Carrying a lower bound's operators from one geometry to the next: 6 electrons in 5 orbitals of isodiazene with its N1–N2 bond stretched to 2.65 Å

Isodiazene (H₂N₂, SMILES [NH2+]=[N-], with its heavy atoms numbered from the left), with its N1–N2 bond stretched from 1.19 to 2.65 Å. It lies in the yz plane. We keep 6 electrons in 5 atom-centred combinations of RHF/6-31G* orbitals, and freeze the other 10. They are 1 = p(N1→N2), 2 = p(N2→N1), 3 = px(N1), 4 = py(N2), 5 = px(N2).

Let a_p and b_p remove an up and a down electron from orbital p, and E_pq = a_p†a_q + b_p†b_q. Then H = Σ h_pq E_pq + ½ Σ (pq|rs) (E_pq E_rs − δ_qr E_ps) is defined by these rounded integrals, with h_pq = h_qp and (pq|rs) = (qp|rs) = (rs|pq). Any others are set to zero. That can drop small repulsion integrals, apart from their mean field, which we add to h. With that and the rounding, this H is only a model of the active space. Energies are in millihartree.
h11 = −2335, h22 = −2328, h33 = −2219, h44 = −2252, h55 = −2268, h12 = 9, h35 = 5
(11|11) = 619, (11|22) = 253, (11|33) = 570, (11|44) = 203, (11|55) = 204, (22|22) = 624, (22|33) = 236, (22|44) = 594, (22|55) = 602, (33|33) = 649, (33|44) = 191, (33|55) = 192, (44|44) = 707, (44|55) = 645, (55|55) = 728
(12|12) = 14, (13|13) = 30, (23|23) = 6, (24|24) = 33, (25|25) = 34, (45|45) = 36
(11|12) = −15, (11|35) = −2, (22|12) = −37, (22|35) = −4, (33|12) = −15, (33|35) = −3, (44|12) = −36, (44|35) = −5, (55|12) = −37, (55|35) = −6
(13|23) = −2, (14|24) = −2, (15|25) = −3

E₀ is the lowest energy of this finite-basis H for 6 electrons with total spin 0. ⟨H⟩ is linear in the moments γ_pq = ⟨E_pq⟩ and Γ(pq|rs) = ⟨E_pq E_rs⟩ − δ_qr γ_ps, the spin-free one- and two-electron reduced density matrices (RDMs). As H is real, we can take the state to be real, with γ_pq = γ_qp and Γ(pq|rs) = Γ(rs|pq) = Γ(qp|sr). Minimizing ⟨H⟩ over all values of the moments that meet a chosen set of necessary conditions is a semidefinite program, and gives a lower bound (the variational 2-RDM method, or bootstrap).

Our operators are the excitations E_pq, the triplet excitations M_pq = √6 b_p†a_q, the singlet pairs S_pq = b_q a_p + b_p a_q, the triplet pairs T_pq = √6 a_q a_p, the hole pairs S† and T†, and c_p = √2 a_p and c†. The square roots only clear fractions. Averaging a state over all directions of its spin leaves γ and Γ unchanged, so we always do so, for trial states too. Then γ and Γ determine the averages of our operators' products. Normal ordering gives
⟨M_pq†M_rs⟩ = 3δ_pr γ_qs − Γ(qp|rs) − 2Γ(qs|rp)
⟨S_pq†S_rs⟩ = Γ(pr|qs) + Γ(ps|qr)
⟨T_pq†T_rs⟩ = Γ(pr|qs) − Γ(ps|qr)
For holes, add 2δ_pq w_rs + 2δ_rs w_pq − δ_ps w_rq − δ_rq w_ps to each Γ(pq|rs), where w = δ − γ.

The N-representability conditions that we impose are:
- Sum rules, two for the number of electrons and one for the total spin: Σ γ_pp = 6, Σ_r Γ(pq|rr) = 5γ_pq and Σ_r Γ(pr|rq) = −γ_pq.
- Box bounds: 0 ≤ γ_pp ≤ 2, 0 ≤ Γ(pp|qq) ≤ 4, and any other γ is within ±1 and Γ within ±2.
- ⟨A†A⟩ ≥ 0 for each single operator A above.
- The square O†O has ⟨O†O⟩ ≥ 0 for every real combination O of the operators in a chosen basis, so that their moment matrix ⟨A†B⟩ is positive semidefinite. It has a block for each type of operator, and the constant 1 counts as type E. Complete blocks give the P (S, T), Q (S†, T†) and G (E, M) conditions.

This H is small enough to diagonalize, so we do that first. To make a trial state, we take the main kets of the exact lowest state, and optimize and round their amplitudes. This trial state, which we don't normalize, gives an upper bound. In its kets, pq creates the singlet pair a_p†b_q† + a_q†b_p†, and pp creates a_p†b_p†.
ψ = 100|11 24 35⟩ + 43|11 23 45⟩ − 31|14 22 35⟩ − 14|13 22 45⟩ − 8|14 22 33⟩ + 5|11 24 33⟩ + 4|11 24 55⟩
Its energy is U ≈ −8289.576. The orbitals hold 1.91, 1.09, 1.00, 1.00 and 1.00 electrons. By the gap we mean U minus the lower bound, and by a gain or loss a rise or fall of the lower bound. We also solve with complete blocks beforehand, and use that bound and E₀ to judge our progress and decide when to stop.

We start with these operators in the basis:
Complete blocks: E, S†, T
The bound is then −8295.04.

At each step we look for single operators or small groups that would rule out the current minimizer, and shortlist them, mainly by cheap estimates that use ψ. We try each candidate by solving again, and keep the one that raises the bound most per operator. Those that we show or work through are picked afterwards: the winner, and a sample that favours large gains and violations. Choices are made before rounding, and ties or very near ties are broken arbitrarily. Gains, losses and computed bounds follow from the rounded gaps, so a very small gain or loss shows as zero. Moments, matrix entries, weights and other diagnostics are each rounded from unrounded values, so they can disagree in the last digits, or show as zero when small. Numbers are computed in floating point unless they are called proved. Proved bounds are rounded outwards, and the windows between them come from the printed numbers, as do percentages. By the minimizer we mean the optimal moments, taken near their analytic centre if they aren't unique.

The dual solution is a certificate: it writes ⟨H⟩ as the bound plus nonnegative terms, such as weighted squares. A term's slack is its value in ψ, so the slacks add up to the gap and show where the bound, or ψ, falls short. In a tight certificate, an operator's square can therefore have a large weight only if the operator nearly annihilates ψ. A certificate's split into squares isn't unique, so squares that we quote in different places can come from different splits. If a square averages to −v at the minimizer, forcing it up to zero should raise the bound by about kv²/2, where k is its stiffness. A new operator often gains more than that, since it allows other squares too. One extra solve gives the stiffness of every square: 1/k = gᵀ(∇²Φ)⁻¹g, where g is the gradient of that average with respect to the independent moments, and Φ = −μ Σ log det is the interior-point solver's barrier, summed over the blocks and scalar inequalities, at the central path's point with μ = gap/200. These estimates can be a poor guide, so we leave them out at steps where box bounds account for much of the gap, and out of a step's table, or its set of worked examples, if that has an estimate far above the gap.

Step 1. The gap is 5.46. We try 22 candidates, and show 8.
(a) The minimizer has γ33 = 1.09 (1.00 in ψ) and γ12 = 0.36 (0.28 in ψ; coefficient 18 in ⟨H⟩, counting every term with this moment). For A = T13† and B = T23†,
⟨A†A⟩ = 6 − 3γ11 − 3γ33 + Γ(11|33) − Γ(13|31) = 0.168
⟨A†B⟩ = −3γ12 + Γ(12|33) − Γ(13|32) = −0.585, ⟨B†B⟩ = 6 − 3γ22 − 3γ33 + Γ(22|33) − Γ(23|32) = 1.62
So O = A + 0.4B has ⟨O†O⟩ = −0.041, against 0.015 in ψ.
Adding T13† and T23† would give the enlarged matrix the lowest eigenvalue −0.038, whose eigenvector's square has stiffness 1100, which suggests a gain of 0.79. They gain 1.68.
(b) The minimizer has Γ(25|25) = −0.52 (0.00 in ψ; coefficient 34 in ⟨H⟩), Γ(22|22) = 0.69 and Γ(55|55) = 0. For O = S55 + 0.5 S22,
⟨O†O⟩ = 2Γ(55|55) + 0.5Γ(22|22) + 2Γ(25|25) = 0.00 + 0.35 − 1.04 = −0.69, against 0.095 in ψ.
Adding S22 and S55 would give eigenvalue −0.55 and stiffness 5.4, so we expect 0.82. They gain 0.66.
(c) The minimizer has Γ(25|25) = −0.52 (0.00 in ψ; coefficient 34 in ⟨H⟩). For A = M25, B = M52 and C = M13,
⟨A†A⟩ = 3γ55 − 2Γ(22|55) − Γ(25|52) = 1.30
⟨A†B⟩ = −3Γ(25|25) = 1.56, ⟨B†B⟩ = 3γ22 − 2Γ(22|55) − Γ(25|52) = 1.79
⟨A†C⟩ = −2Γ(12|53) − Γ(13|52) = −0.36, ⟨B†C⟩ = −Γ(13|25) − 2Γ(15|23) = −0.10, ⟨C†C⟩ = 3γ33 − 2Γ(11|33) − Γ(13|31) = 0.41
So O = A − 0.8B + 0.5C has ⟨O†O⟩ = −0.23, against 1.1 in ψ.
Adding M13, M25 and M52 would give eigenvalue −0.12 and stiffness 2.9, so we expect 0.02. They gain 0.02.
Gains from other candidates: M11 and M35 → 0.02; M35, M44 and M55 → 0.45; S12, S22 and S55 → 0.79; S22, S35 and S55 → 0.74; T13†, T23† and T25† → 2.09.
We keep T13† and T23†. The operator T23† + 3.2 T13† puts an electron into the combination of orbitals φ2 + 3.2φ1 (where φ_p is orbital p), which already holds 2.00 electrons. So its square averages to only 0.003 in ψ, against 1.8 for T23† alone. The new certificate has T23† in the square of T13† + 0.34 T23†, with weight 92.

Step 2. The gap is 3.78. We try 22 candidates, and show 9.
Slack in each block or other part of the certificate, leaving out any that rounds to zero: single operators 0.29, E 2.49, S† 0.82, T† 0.18.
Terms with most slack, taking at most one from each block: the square of E13 + 0.38 E25 + 0.29 E15 + 0.07 E32 + … with weight 12 has 0.9; the square of S23† + 0.61 S13† − 0.31 S15† + 0.08 S25† with weight 13 has 0.40; the square of M35 with weight 0.78 has 0.29.
(a) The minimizer has Γ(25|25) = −0.61 (0.00 in ψ; coefficient 34 in ⟨H⟩), Γ(22|22) = 0.82 and Γ(55|55) = 0. For O = S55 + 0.5 S22,
⟨O†O⟩ = 2Γ(55|55) + 0.5Γ(22|22) + 2Γ(25|25) = 0.00 + 0.41 − 1.22 = −0.81, against 0.095 in ψ.
Adding S22 and S55 would give eigenvalue −0.64 and stiffness 6.5, so we expect 1.3. They gain 0.85.
(b) The minimizer has Γ(45|45) = 0.082 (0.00 in ψ; coefficient 36 in ⟨H⟩), Γ(44|44) = 0.62 and Γ(55|55) = 0. For O = S55 − 0.1 S44,
⟨O†O⟩ = 2Γ(55|55) + 0.02Γ(44|44) − 0.4Γ(45|45) = 0.000 + 0.012 − 0.033 = −0.021, against 0.0038 in ψ.
Adding S44 and S55 would give eigenvalue −0.021 and stiffness 13, so we expect less than 0.01. They gain 0.01.
(c) The minimizer has γ55 = 0.75 (1.00 in ψ) and Γ(34|45) = −0.51 (−0.07 in ψ; coefficient 0 in ⟨H⟩). For A = M35, B = M44 and C = M55,
⟨A†A⟩ = 3γ55 − 2Γ(33|55) − Γ(35|53) = 0
⟨A†B⟩ = −2Γ(34|45) − Γ(35|44) = 0.92, ⟨B†B⟩ = 3γ44 − 3Γ(44|44) = 2.01
⟨A†C⟩ = −3Γ(35|55) = −0.90, ⟨B†C⟩ = −Γ(44|55) − 2Γ(45|54) = 0.25, ⟨C†C⟩ = 3γ55 − 3Γ(55|55) = 2.26
So O = A − 0.4B + 0.3C has ⟨O†O⟩ = −0.81, against 0.80 in ψ.
Adding M35, M44 and M55 would give eigenvalue −0.65 and stiffness 2.4, so we expect 0.51. They gain 0.33.
Gains from other candidates: M35 and M55 → 0.21; M43 and M45 → 0.08; S12, S22 and S55 → 0.97; S12 and S55 → 0.14; S22, S35 and S55 → 0.93; T25† → 0.41.
We keep S22 and S55. The new certificate has S22 in the square of S55 + 0.43 S22, with weight 1.6.

Step 3. The gap is 2.932. We try 22 candidates, and show 11.
(a) The minimizer has γ33 = 1.04 (1.00 in ψ) and γ12 = 0.315 (0.283 in ψ; coefficient 18 in ⟨H⟩). For A = T13†, B = T23† and C = T25†,
⟨A†A⟩ = 6 − 3γ11 − 3γ33 + Γ(11|33) − Γ(13|31) = 0.177
⟨A†B⟩ = −3γ12 + Γ(12|33) − Γ(13|32) = −0.527, ⟨B†B⟩ = 6 − 3γ22 − 3γ33 + Γ(22|33) − Γ(23|32) = 1.57
⟨A†C⟩ = Γ(12|35) − Γ(15|32) = 0.049, ⟨B†C⟩ = −3γ35 + Γ(22|35) − Γ(23|52) = −0.53, ⟨C†C⟩ = 6 − 3γ22 − 3γ55 + Γ(22|55) − Γ(25|52) = 1.12
So O = A + 0.4B + 0.1C has ⟨O†O⟩ = −0.015, against 0.016 in ψ.
Adding T25† would give eigenvalue −0.016 and stiffness 830, so we expect 0.11. It gains 0.326.
(b) The minimizer has Γ(34|45) = −0.41 (−0.07 in ψ; coefficient 0 in ⟨H⟩) and γ55 = 0.91 (1.00 in ψ). For A = M35 and B = M44,
⟨A†A⟩ = 3γ55 − 2Γ(33|55) − Γ(35|53) = 0
⟨A†B⟩ = −2Γ(34|45) − Γ(35|44) = 0.61, ⟨B†B⟩ = 3γ44 − 3Γ(44|44) = 2.00
So O = A − 0.3B has ⟨O†O⟩ = −0.19, against 0.63 in ψ.
Adding M35 and M44 would give eigenvalue −0.17 and stiffness 4.6, so we expect 0.066. They gain 0.066.
(c) The minimizer has Γ(25|25) = −0.290 (0.00 in ψ; coefficient 34 in ⟨H⟩), Γ(11|22) = 1.95, Γ(12|21) = −0.87, Γ(12|22) = 0.13, Γ(15|25) = 0.11, Γ(22|22) = 0.67 and Γ(55|55) = 0.126. For O = S55 + 0.5 S22 − 0.3 S12,
⟨O†O⟩ = 2Γ(55|55) + 0.5Γ(22|22) + 0.09[Γ(11|22) + Γ(12|21)] + 2Γ(25|25) − 1.2Γ(15|25) − 0.6Γ(12|22) = 0.252 + 0.335 + 0.097 − 0.580 − 0.132 − 0.078 = −0.106, against 0.015 in ψ.
Adding S12 would give eigenvalue −0.083 and stiffness 56, so we expect 0.19. It gains 0.123.
Gains from other candidates: M12 and M35 → 0.011; M33, M35 and M55 → 0.134; M35, M44 and M55 → 0.148; S12, S35 and S44 → 0.509; S35 → 0.083; S35 and S44 → 0.190; S44 → 0.055; T15† → 0.054.
We keep T25†, which puts a triplet pair into p(N2→N1) and px(N2).

With 5 operators added, the gap is 2.606. We stop here, and accept this gap against the 1.457 that complete blocks would leave. We try removing each operator in turn, and drop 23 that add little. We keep these, with a gap of 2.675:
Complete blocks: S†
Block E: 1, E11, E12, E13, E15, E21, E22, E23, E25, E33, E35, E53, E55
Block S: S22, S55
Block T†: T13†, T23†, T25†

The sum-of-squares certificate for the conditions that we chose, rounded to rational numbers and verified in exact arithmetic, proves E₀ ≥ −8292.251. These are some of its main squares:
weight | operator | slack
340 | E33 + 0.83 E11 − 0.31 E12 − 2.63 + … | 0.59
107 | T13† + 0.34 T23† + … | 0.14
5.0 | S14† + 0.33 S24† | 0.03
2.2 | E15 + 0.45 E25 − 0.14 E23 | 0.05
The operator T13† + 0.3 T23† puts an electron into the combination of orbitals φ1 + 0.3φ2, which already holds 2.00 electrons. So its square averages to only 0.0004 in ψ, against 0.17 for T13† alone.
The operator S14† + 0.3 S24† puts an electron into the combination of orbitals φ1 + 0.3φ2, which already holds 2.00 electrons. So its square averages to only 0.0053 in ψ, against 0.15 for S14† alone.
The operator E15 + 0.3 E25 puts an electron into the combination of orbitals φ1 + 0.3φ2, which already holds 2.00 electrons. So its square averages to only 0.0004 in ψ, against 0.12 for E15 alone.

With the trial state, we have proved −8292.251 ≤ E₀ ≤ −8289.575, a window of 2.676. Our earlier diagonalization gave E₀ ≈ −8289.678, so the lower bound is off by 2.573 and the upper by 0.103.

The next geometry: 6 electrons in 5 orbitals of isodiazene with its N1–N2 bond stretched to 1.85 Å. The orbitals are now 1 = sp(N1→N2), 2 = p(N2→N1), 3 = px(N1), 4 = py(N2), 5 = px(N2). We number each geometry's orbitals to match the last as well as we can, by their names, integrals and mean-field density, and carry each operator over by those numbers. H now has these integrals:
h11 = −2820, h22 = −2772, h33 = −2461, h44 = −2583, h55 = −2606, h12 = −149, h35 = −4
(11|11) = 786, (11|22) = 384, (11|33) = 620, (11|44) = 318, (11|55) = 320, (22|22) = 766, (22|33) = 304, (22|44) = 648, (22|55) = 660, (33|33) = 649, (33|44) = 263, (33|55) = 268, (44|44) = 695, (44|55) = 636, (55|55) = 721
(12|12) = 10, (13|13) = 54, (14|14) = 2, (23|23) = 2, (24|24) = 42, (25|25) = 43, (35|35) = 2, (45|45) = 36
(11|12) = −3, (11|35) = −6, (22|12) = −14, (22|35) = −11, (33|12) = −8, (33|35) = −9, (44|12) = −17, (44|35) = −13, (55|12) = −18, (55|35) = −16
(12|35) = 3, (13|15) = 2, (13|23) = 2, (13|25) = 7, (23|25) = 2

As before, we first diagonalize H, solve with complete blocks, and make a trial state:
ψ = 20|12 33 44⟩ + 18|11 35 44⟩ + 15|11 33 44⟩ + 11|22 33 44⟩ + 10|12 35 44⟩ − 7|12 33 55⟩ − 5|11 33 55⟩ − 4|22 33 55⟩ + 3|11 44 55⟩ + 3|22 35 44⟩ − 2|11 22 35⟩ + |12 44 55⟩ + |13 25 44⟩
Its energy is U ≈ −9555.642, and its correlation energy, counted from the determinant of its most occupied natural orbitals, is 101. The orbitals hold 1.33, 0.68, 1.55, 1.87 and 0.57 electrons.

With the same 33 operators, the bound is −9609.0 and the gap is 53.4. This is what removing some of them would lose, for the last H and for this one:
operator | loss before | loss now
E12 | 42.9 | 80.6
S55 | 1.04 | 11.7
S11† | 68.1 | 143.4
S13† | 4.27 | 16.7
S24† | 0.74 | 11.0
S34† | 0.78 | 8.7
T25† | 0.68 | 2.3

In tables, O combines the new operators, and perhaps some already in the basis, so that its square has a negative average at the minimizer.

Step 1. The gap is 53.4. We try 22 candidates, and show 10.
Terms with most slack: 14(2 + Γ(13|25)) has 27; the square of S44† + 0.67 S22† + 0.58 S55† + 0.54 S33† + … with weight 16 has 9.
The off-diagonal moments that lower the minimizer's energy most, relative to ψ, are Γ(13|25) = −2 (0.01 in ψ; coefficient 14 in ⟨H⟩), Γ(24|24) = −0.39 (−0.06 in ψ; coefficient 42 in ⟨H⟩) and Γ(25|25) = −0.20 (0.00 in ψ; coefficient 43 in ⟨H⟩).
add | O | ⟨O†O⟩ | in ψ | gain
E31 | E31 + 0.9 E25 | −2.8 | 0.69 | 25.8
E32 | E32 − 0.9 E15 | −3.3 | 0.23 | 20.7
E52 | E13 + E52 | −3.0 | 1.1 | 27.7
M11, M12 | M12 − 0.5 M11 | −0.20 | 0.023 | 1.6
M13, M52 | M52 + 0.8 M13 | −1.0 | 2.7 | 0.2
M15, M32 | M32 − 0.9 M15 | −2.7 | 0.63 | 10.6
M35, M44 | M44 − 0.8 M35 | −0.38 | 0.020 | 1.1
S44 | S22 + 0.7 S55 + 0.3 S44 | −0.32 | 0.38 | 2.8
T12, T35 | T12 + 0.9 T35 | −6.4 | 0.31 | 23.0
T12†, T35† | T12† + T35† | −8.0 | 0.01 | 23.4
We keep E52, which moves an electron from p(N2→N1) to px(N2). The new certificate has E52 in the square of E13 + 0.75 E25 + 0.48 E52 + 0.27 E23 + …, with weight 15, and its cross terms with E52 supply all of the coefficient 14 of Γ(13|25) in ⟨H⟩.

Step 2. The gap is 25.67. We try 22 candidates.
Slack by part: single operators 1.3, E 8.3, S 1.8, S† 13.9, T† 0.4.
Terms with most slack: the square of S44† + 0.63 S22† + 0.63 S33† + 0.51 S55† + … with weight 17 has 9; the square of E11 + 0.93 E33 − 0.35 E12 − 2.42 + … with weight 188 has 4.1; the square of S22 + 0.71 S55 with weight 4.4 has 1.8.
Off the diagonal, the energy is lowered most by Γ(24|24) = −0.37 (−0.06 in ψ; coefficient 42 in ⟨H⟩), Γ(25|25) = −0.19 (0.00 in ψ; coefficient 43 in ⟨H⟩) and Γ(12|55) = 0.57 (0.46 in ψ; coefficient −36 in ⟨H⟩).
As a check, we then solve for each operator not yet in block E, with these gains: E14 → 0.00; E24 → 0.00; E31 → 2.54; E32 → 0.13; E34 → 0.00; E41 → 0.00; E42 → 0.00; E43 → 0.00; E44 → 0.00; E45 → 0.00; E51 → 1.47; E54 → 0.00.
And for each not yet in block S: S11 → 0.53; S12 → 1.15; S13 → 0.00; S14 → 0.00; S15 → 0.00; S23 → 0.00; S24 → 0.00; S25 → 0.00; S33 → 0.01; S34 → 0.00; S35 → 0.38; S44 → 2.06; S45 → 0.00.
And for each not yet in block T†: T12† → 0.00; T14† → 0.00; T15† → 3.01; T24† → 0.00; T34† → 0.00; T35† → 0.00; T45† → 0.00.
The best of these is also the best of our candidates. We keep T15†, which puts a triplet pair into sp(N1→N2) and px(N2). The operator T15† + 2 T13† puts an electron into the combination of orbitals φ5 + 2φ3, which already holds 1.87 electrons. So its square averages to only 0.21 in ψ, against 1.6 for T15† alone. The new certificate has T15† in the square of T15† + 0.6 T13† + 0.35 T25† − 0.35 T23†, with weight 24, and its cross terms with T15† supply −50 of the coefficient −298 of γ12 in ⟨H⟩.

Steps 3 to 6, showing only what we keep:
step | gap | add | O | ⟨O†O⟩ | in ψ | gain
3 | 22.66 | S12, S44 | S22 + 0.7 S55 − 0.5 S12 + 0.3 S44 | −0.90 | 0.11 | 5.70
4 | 16.96 | E31 | E31 + 0.8 E52 + 0.7 E13 + 0.7 E25 | −0.63 | 0.13 | 2.60
5 | 14.36 | E32 | E32 − 0.6 E31 | −0.12 | 0.008 | 2.29
6 | 12.07 | E24, E41, E42 | E42 − 0.9 E41 + 0.3 E24 | −0.31 | 0.081 | 2.35

With 9 operators added, the gap is 9.72. We stop here, and accept this gap against the 6.90 that complete blocks would leave. We try removing each operator in turn, and drop E23, which adds little. The gap is then 9.80.

The sum-of-squares certificate for the conditions that we chose, rounded to rational numbers and verified in exact arithmetic, proves E₀ ≥ −9565.45. These are some of its main squares:
weight | operator | slack
308 | E11 + 0.75 E33 − 0.41 E12 − 2.14 + … | 3.4
55 | T13† + 0.49 T23† + 0.27 T15† + 0.19 T25† | 0.4
54 | S11† + 0.77 S12† + 0.33 S22† − 0.03 S35† + … | 0.5
18 | T15† − 0.85 T23† + 0.2 T25† | 0.5
To see why T13† and T23† go together, note that T13†|12 35 44⟩ = −T23†|11 35 44⟩. These kets have amplitudes 10 and 18 in ψ, so they cancel in T13† + 0.56 T23†. Its square averages to 0.013 in ψ, against 0.28 for T13† alone.

With the trial state, we have proved −9565.45 ≤ E₀ ≤ −9555.64, a window of 9.81, or 10% of ψ's correlation energy. Our earlier diagonalization gave E₀ ≈ −9556.51, so the lower bound is off by 8.94 and the upper by 0.87.

Here is a summary, with the gap that each H has if we give it the final basis, or complete blocks:
N1–N2 in Å | gap at first | added | dropped | kept | gap then | with the final basis | with complete blocks
2.65 | 5.46 | 5 | 23 | 33 | 2.675 | 2.389 | 1.457
1.85 | 53.4 | 9 | 1 | 41 | 9.80 | 9.80 | 6.90